Bounds from closed walks for the attractive Hubbard model on a two-dimensional net with 10-rings and four sites per cell at n = 1

Spin-½ electrons move on an infinite two-dimensional lattice with sites A, B, C and D in each cell. Each cell's bonds, with the far end's cell offset in brackets, are of two types:
  α: A–D, B–C, B–D, A–C(0,1), with t = 1
  β: A–B(1,0), with t = 1.5
Coordination numbers are 3 for A and B, and 2 for C and D.

  H = −Σ_bonds t T_ij + Σ_sites U d_i,

with T_ij = Σ_σ (c†_iσ c_jσ + h.c.), n_i = n_i↑ + n_i↓ and d_i = n_i↑ n_i↓. Here U = −6. There is n = 1 electron per site, and e is the ground-state energy per site. What do closed walks prove about e and ⟨d⟩?

Bounds are rounded outwards (lower ones down, upper ones up). Gaps come from the printed bounds, as does the percentage after “at least”, which is rounded down.

The Langer–Mattis bound. The lattice is bipartite, so averaging over particle–hole conjugation makes every ⟨n_iσ⟩ = ½. Then b_iσ = (2n_i,−σ − 1)c_iσ has {b, b†} = 1 and ⟨{c, b†}⟩ = 0, so c and b obey Pauli's principle as two orbitals would. Since d = (c†b + b†c)/4 + n_σ/2, H is quadratic in them apart from U/4 per site, and a level ε of the hopping matrix gives the block [[ε, −0.75], [−0.75, 0]] for each spin. Filling the negative levels gives
  e ≥ −1.5 − avg √(ε² + 2.25),
where avg is the mean over that matrix's spectrum. The Fermi sea in a staggered potential ±Δ, averaged over its sign, has ⟨d_i⟩ = ¼ + m_i², m_i being its staggered shift of ⟨n_i↑⟩. With |U|m² ≥ 2Δm − Δ²/|U|,
  e ≤ −1.5 + Δ²/6 − avg √(ε² + Δ²).

At wave vector k the levels solve ε⁴ − 6.25ε² + (3 cos k₁ + 3 cos(k₁ − k₂))ε + 2 − 2 cos k₂ = 0. Let w count the walks of j steps to each site, weighted by the product of their t. Then Σw², averaged over the start, is M_2j = avg ε^2j.
  From A (and likewise B), by j:
    1: 1.5 on B(1,0); 1 on D, C(0,1). Σw² = 4.25.
    2: 4.25 on A; 1.5 on C(1,0), D(1,0); 1 on B, B(0,1). Σw² = 24.5625.
    3: 9.375 on B(1,0); 5.25 on D, C(0,1); 1.5 on A(−1,0), A(−1,1), A(1,−1), A(1,0); 1 on C, D(0,1). Σw² ≈ 154.02.
    4: 24.5625 on A; 10.875 on C(1,0), D(1,0); 8.5 on B, B(0,1); 2.25 on B(2,−1), B(2,0); 1.5 on D(−1,0), C(−1,1), D(−1,1), C(−1,2), D(1,−1), C(1,1); 1 on A(0,−1), A(0,1). Σw² ≈ 1010.0.
  From C (and likewise D), by j:
    1: 1 on A(0,−1), B. Σw² = 2.
    2: 2 on C; 1.5 on A(−1,0), B(1,−1); 1 on D(0,−1), D. Σw² = 10.5.
    3: 5.25 on A(0,−1), B; 1.5 on D(−1,0), C(−1,1), C(1,−1), D(1,−1); 1 on B(0,−1), A. Σw² = 66.125.
    4: 10.875 on A(−1,0), B(1,−1); 10.5 on C; 6.25 on D(0,−1), D; 1.5 on A(−1,−1), B(−1,0), B(−1,1), A(1,−2), A(1,−1), B(1,0); 1 on C(0,−1), C(0,1). Σw² = 440.40625.
    5: 33.0625 on A(0,−1), B; 12.375 on D(−1,0), C(−1,1), C(1,−1), D(1,−1); 9.5 on B(0,−1), A; 3 on C(−1,0), C(1,0); 2.25 on A(−2,0), A(−2,1), B(2,−2), B(2,−1); 1.5 on D(−1,−1), D(−1,1), D(1,−2), D(1,0); 1 on A(0,−2), B(0,1). Σw² ≈ 3028.6.
Carried on to j = 6, this gives M_2 = (2 × 4.25 + 2 × 2)/4 = 3.125, M_4 = (2 × 24.5625 + 2 × 10.5)/4 = 17.53125, M_6 = 14089/128, M_8 ≈ 725.19, M_10 ≈ 4937.3 and M_12 ≈ 34496. Numbers marked ≈ are rounded from exact fractions, which the later steps use.

In x = ε², the square root has negative even derivatives and positive odd ones. So Gauss's quadrature overestimates its mean, and Radau's, with an extra node at x = 0, underestimates it.
  One Gauss node, at M_2: e ≥ −1.5 − √(3.125 + 2.25) ≥ −3.8185.
  One Radau node, at M_4/M_2 = 5.61 with weight M_2²/M_4 = 625/1122, and Δ = 2.6: −1.5 + 169/150 − (497/1122) × 2.6 − (625/1122)√(5.61 + 6.76) gives e ≤ −3.4841.
More nodes are zeros of the orthogonal polynomials P_(j+1) = εP_j − a_j P_(j−1), with a_j = 3.125, 2.485, 18752/12425, ≈2.0698, ≈2.9153, ≈1.5821. An equation with ≈ has rounded coefficients, and the nodes solve the exact one. Each sum is of weight × square root, and its bound is certified from unrounded values.
  Gauss, to M_6: 1988x² − 14153x + 9376 = 0 at 0.73923 and 6.37998; 0.57705 × 1.72894 + 0.42295 × 2.93768 ≈ 2.24018, so e ≥ −3.7402.
  Radau, to M_8, Δ = 2.5: 9376x² − 86156x + 153089 = 0 at 2.40780 and 6.78119; 0.31501 × 2.50000 + 0.34757 × 2.94241 + 0.33742 × 3.60987 ≈ 3.02826, so e ≤ −3.4865.
  Gauss, to M_10: x³ − 12.104x² + 37.082x − 13.749 ≈ 0 at 0.42862, 4.42274 and 7.25288; 0.48144 × 1.63665 + 0.29766 × 2.58316 + 0.22090 × 3.08267 ≈ 2.23781, so e ≥ −3.7379.
  Radau, to M_12, Δ = 2.5: x³ − 13.686x² + 51.62x − 39.582 ≈ 0 at 1.02401, 5.13536 and 7.52701; 0.20559 × 2.50000 + 0.32422 × 2.69704 + 0.31197 × 3.37422 + 0.15822 × 3.71174 ≈ 3.02834, so e ≤ −3.4866.
Walks of 16, 24 or 32 steps give −3.7377 ≤ e ≤ −3.4866, in <0.1 s. By Radau's rule the lower formula is at most −3.7376.

Anderson's bound instead spreads one cell of H − μN over equivalent terms of an operator h on the sites A00 B00 D00 B01 C01 B10, numbered from 1, and takes its lowest level over all particle numbers. Sites are named by position, so B10 is site B of cell (1,0). The best weights, at μ = −3, round to
  h = −3.35(T_13 + T_15)/2 − 0.65(T_23 + T_45)/2 − 1.5 T_16 − 11.49 d_1 + 0.39(d_2 + d_4)/2 − 0.9 d_6 − 12(d_3 + d_5)/2 + 5.74 n_1 − 0.19(n_2 + n_4)/2 + 0.45 n_6 + 6(n_3 + n_5)/2.
With 0, 1, 2, … electrons the lowest levels are about 0.00, −0.20, −2.44, −2.58, −2.709, −2.712, −2.711, −2.711, −2.706, −2.57, −2.43, −0.21, 0.00. The proved minimum gives e ≥ [−2.7121 − 3 × 4]/4 ≥ −3.6781. A separate certificate, not shown, has less rounded coefficients, and its own minimum over all particle numbers gives −3.6778.
Below, U varies, and the best bounds' gap is relative to U/2 minus the upper bound.
U | Langer–Mattis | cluster | upper bound | gap
−1.5 | −1.9640 | −2.0353 | −1.8834 | 7.1%
−3 | −2.5086 | −2.5307 | −2.3227 | 23%
−6 | −3.7377 | −3.6778 | −3.4866 | 39%
−12 | −6.4595 | −6.3618 | −6.2558 | 41%
−24 | −12.2511 | −12.1803 | −12.1296 | 39%
The cluster is better at U = −6, −12 and −24. At large |U| the two formulas tend to U/2 − 6.25/|U| and U/2 − 3.125/|U|.

At U = −6, a matrix-product state of bond dimension 120 on independent strips improves the upper bound to −3.5542, so at least 26% of the gap between the two 32-step bounds lies on the upper side. Thus −3.6778 ≤ e ≤ −3.5542. The lower bound comes from the separate certificate for the cluster. Since e is concave in U with slope ⟨d⟩, the chord to U = −1.5 gives ⟨d⟩ ≥ (−1.9640 + 3.5542)/4.5 ≥ 0.353, and that to U = −12 gives ⟨d⟩ ≤ (−3.5542 + 6.3618)/6 ≤ 0.468. Uncertified, the lower formula's slope is 0.431, and the best trial state has 0.430.